Sharing out the kinetic energy in H₄³⁺ as a rectangle

Nuclei 1,2 (charge 1) are at height z = 1.44, 0.6 from the z axis, at azimuths 0° and 180°; nuclei 3,4 (charge 1) are at height z = −1.44, 0.6 from the z axis, at azimuths 0° and 180°. They are held fixed. An electron in ℝ³, at distances r₁, …, r₄ from them, has H = −½Δ − 1/r₁ − 1/r₂ − 1/r₃ − 1/r₄ in atomic units. How well do fragments of fewer than 4 nuclei bound its ground energy E from below?

Bounds are rounded outwards (lower ones down, upper ones up). Gaps, and the percentages of them closed, come from the printed bounds.

The point group D₂h makes all 4 sites equivalent. The distances are
site | to 1 | to 2 | to 3 | to 4
1 | 0 | 1.2 | 2.88 | 3.12

If H is an average of Hamiltonians with charges on fewer sites, E is at least the average of their ground energies, since H's ground state is a trial state for each of these fragments. If each fragment's weight is shared among its images under D₂h, it's enough to match the total charge 4 on {1–4}. Single atoms do best with charge 4 each, which gives E ≥ −8. For more sites, a search with linear programs picks weights, and charges in steps of 0.25. Pairs are certified in spheroidal coordinates, larger fragments by Birman–Schwinger.

With nearest-neighbour pairs:
−½Δ − 2/r₁ − 2/r₂ (sites 1.2 apart) ≥ −4.053, weight 1
Its images average to H, so E ≥ −4.053.

With all pairs:
−½Δ − 2/r₁ − 2/r₄ (sites 3.12 apart) ≥ −2.682, weight 1
Its images average to H, so E ≥ −2.682.

With triples:
−½Δ − 1/r₁ − 1/r₂ − 1.5/r₃ (sites 1.2, 2.88, 3.12 apart) ≥ −1.931, weight 1/3
−½Δ − 1.25/r₁ − 1.25/r₂ − 1.75/r₃ ≥ −2.576, weight 2/3
The charges add up: (1/3)(3.5) + (2/3)(4.25) = 4 on {1–4}. So E ≥ −(1/3)(1.931) − (2/3)(2.576) ≥ −2.361.

All 4 nuclei together, with 18 Sturmian shells each, give −2.1447 ≤ E ≤ −2.1427 in 2.1 s. Gaps are measured from −2.1427.
fragments | site sets tried | lower | gap/(−E) | previous gap closed | added time
atoms | 1 | −8 | 273% | – | –
nearest-neighbour pairs | 1 | −4.053 | 89% | 67% | 70 ms
all pairs | 3 | −2.682 | 25% | 72% | 0.2 s
triples | 1 | −2.361 | 10% | 60% | 5.4 s

By weight, the chosen pairs are 3.12 apart, against 2.40 over all 6 pairs. Searching again without one pair and its equivalents takes −2.682 to −2.752 for {1,4}. The pair bound lets each fragment choose its own state, with these uncertified moments:
state | ⟨−½Δ⟩ | ⟨1/r⟩ at 1–4
{1,4}, charges 2, 2 | 1.85 | 1.13
all 4 | 0.73 | 0.720
On average they pay 1.85 of kinetic energy for 4.53 of attraction, where the real state pays 0.73 for 2.9.

The nuclei repel by at least 3.002, so the −2.682 from all pairs, unlike the atoms' bound, puts this geometry above −0.5, the energy of hydrogen and 3 distant bare nuclei.